Anticommuting sets for a compass model in a field on an infinite decorated chain of three sites per cell

Each site has a spin ½ with Pauli matrices X, Y, Z, and a string is a product of these. H is the sum of h over all shifts of the site numbers by multiples of 3. Enclose the ground-state energy per cell, e₀, for
  (a) h = −4Y₁Y₂ − Z₁Z₄ − Z₂Z₃ − 4X₂X₄ − 4Y₃Y₄ − 4X₃X₅ − Y₁ − Y₂ − Y₃
  (b) h = −3Z₁Z₂ − 2X₁X₄ − 2X₂X₃ − 2Y₂Y₄ − 3X₃X₄ − 2Z₃Z₅ − 2X₁ − 2X₂ − X₃

Bounds are rounded outwards (lower ones down, upper ones up). Percentages come from the rounded numbers as printed.

(a) Giving each term its own lowest eigenvalue, e₀ ≥ −21. After averaging the state over shifts, a string and its shifts have the same mean. These terms anticommute:
  Y₁Y₂ with Z₁Z₄, Z₂Z₃, X₂X₄
  Z₁Z₄ with X₂X₄, Y₃Y₄, Y₁, Y₄Y₅, Y₄
  Z₂Z₃ with X₂X₄, Y₃Y₄, X₃X₅, Y₂, Y₃
  X₂X₄ with Y₃Y₄, Y₂, Y₄Y₅, Z₄Z₇, Y₄
  Y₃Y₄ with X₃X₅, Z₄Z₇
  X₃X₅ with Y₃, Y₄Y₅, Z₅Z₆, Y₅
A sum Σ aP of mutually anticommuting strings squares to Σ a², so it is at least −√(Σ a²). Splitting the terms into such groups,
  −4Y₁Y₂ − 4X₂X₄ − Z₁Z₄ ≥ −√(16 + 16 + 1) = −√33
  −Z₂Z₃ − 4Y₃Y₄ − 4X₃X₅ ≥ −√(1 + 16 + 16) = −√33
  −Y₁ − Y₂ − Y₃ ≥ −3 (term by term)
and e₀ ≥ −3 − 2√33 ≥ −14.4892.

Putting a = ⟨P⟩ gives Σ⟨P⟩² ≤ 1 on any such set. These inequalities can be added with weights, even where the sets overlap. The weighted sets
  8 × {Y₁Y₂, Z₁Z₄, X₂X₄}
  2 × {Z₁Z₄, X₂X₄, Y₄}
  1 × {Z₁Z₄, X₂X₄, Y₃Y₄}
  7 × {Z₂Z₃, Y₃Y₄, X₃X₅}
  2 × {Z₂Z₃, X₃X₅, Y₃}
  2 × {X₃X₅, Z₅Z₆, Y₅}
add up to 8⟨Y₁Y₂⟩² + 11⟨Z₁Z₄⟩² + 11⟨Z₂Z₃⟩² + 11⟨X₂X₄⟩² + 8⟨Y₃Y₄⟩² + 11⟨X₃X₅⟩² + 2⟨Y₁⟩² + 2⟨Y₂⟩² + 2⟨Y₃⟩² ≤ 22. By Cauchy–Schwarz, with each squared coupling divided by its coefficient in that sum,
  ⟨h⟩² ≤ 22·(16/8 + 1/11 + 1/11 + 16/11 + 16/8 + 16/11 + 1/2 + 1/2 + 1/2) = 189,
so e₀ ≥ −3√21 ≥ −13.7478.

For an upper bound, start from the uniform mixture with Y₁Y₂ = Y₃ = Y₃Y₄ = 1, repeated every three sites. With c = cos θ and s = sin θ, U = exp(iθG/2) has U†PU = cP + i·sPG if P anticommutes with G. Apply U, with all its repeats, in turn for
  G = Z₃X₅, c₁ = 12/13, s₁ = 5/13
  G = X₂Y₃Z₄, c₂ = 24/25, s₂ = 7/25
Only products of the fixed strings have nonzero means in the starting state, so ⟨Y₁Y₂⟩ = c₁c₂² = 6912/8125, ⟨Z₁Z₄⟩ = ⟨Z₂Z₃⟩ = 0, ⟨X₂X₄⟩ = c₁s₂ = 84/325, ⟨Y₃Y₄⟩ = ⟨Y₂⟩ = c₁c₂ = 288/325, ⟨X₃X₅⟩ = s₁c₂ = 24/65, ⟨Y₁⟩ = c₂ = 24/25, ⟨Y₃⟩ = c₁ = 12/13. This gives ⟨h⟩ = −4·(6912/8125) − 4·(84/325) − 4·(288/325) − 4·(24/65) − 24/25 − 288/325 − 12/13 ≤ −12.2274.

Hence −13.7478 ≤ e₀ ≤ −12.2274, a gap of 12% of the trial energy's depth below the spectrum's mean (at 0). A ring of 12 sites gives −12.527 (uncertified).

(b) Term by term, e₀ ≥ −19. These terms anticommute:
  Z₁Z₂ with X₁X₄, X₂X₃, Y₂Y₄, X₁, X₂
  X₁X₄ with Y₂Y₄, Z₄Z₅
  X₂X₃ with Y₂Y₄, Z₃Z₅
  Y₂Y₄ with X₃X₄, X₂, Z₄Z₅, X₄X₇, X₄
  X₃X₄ with Z₃Z₅, Z₄Z₅
  Z₃Z₅ with X₃, X₅X₆, Y₅Y₇, X₅
Grouping the terms,
  −2X₂X₃ − 2Z₃Z₅ ≥ −√(4 + 4) = −2√2
  −3X₃X₄ − 2Y₂Y₄ − 3Z₄Z₅ ≥ −√(9 + 4 + 9) = −√22
  −2X₁ − 2X₂ − X₃ − 2X₁X₄ ≥ −7 (term by term)
and e₀ ≥ −7 − 2√2 − √22 ≥ −14.5189.

The weighted sets
  2 × {Z₁Z₂, X₁X₄, Y₂Y₄}
  1 × {Z₃Z₅, X₃}
  3 × {Y₂Y₄, X₃X₄, Z₄Z₅}
  2 × {Y₂Y₄, Z₄Z₅, X₄}
  2 × {Z₃Z₅, X₅X₆, Y₅Y₇}
  2 × {Z₃Z₅, Y₅Y₇, X₅}
add up to 7⟨Z₁Z₂⟩² + 2⟨X₁X₄⟩² + 2⟨X₂X₃⟩² + 11⟨Y₂Y₄⟩² + 3⟨X₃X₄⟩² + 5⟨Z₃Z₅⟩² + 2⟨X₁⟩² + 2⟨X₂⟩² + ⟨X₃⟩² ≤ 12. By Cauchy–Schwarz,
  ⟨h⟩² ≤ 12·(9/7 + 4/2 + 4/2 + 4/11 + 9/3 + 4/5 + 4/2 + 4/2 + 1) = 66756/385,
so e₀ ≥ −13.1679.

For an upper bound, take the state (unnormalized, with Z = 1 on ↑), repeated every three sites:
  6|↑↑↑⟩ + 4|↑↑↓⟩ + 5|↑↓↑⟩ + 5|↑↓↓⟩ + 5|↓↑↑⟩ + 5|↓↑↓⟩ + 4|↓↓↑⟩ + 6|↓↓↓⟩ on sites 3, 4 and 5, with ⟨X₃⟩ = ⟨X₄⟩ = 50/51, ⟨Y₄⟩ = ⟨Y₅⟩ = 0, ⟨X₅⟩ = ⟨X₃X₄⟩ = 49/51, ⟨Z₃Z₅⟩ = ⟨Z₄Z₅⟩ = 10/51
A term's mean is the product of its parts' means in the blocks. This gives ⟨h⟩ = −3·(10/51) − 2·(50/51)·(50/51) − 2·(49/51)·(50/51) − 3·(49/51) − 2·(10/51) − 2·(50/51) − 2·(49/51) − 50/51 ≤ −12.5317.

Hence −13.1679 ≤ e₀ ≤ −12.5317, a gap of 5.1% of the trial energy's depth below the spectrum's mean (at 0). A ring of 12 sites gives −12.698.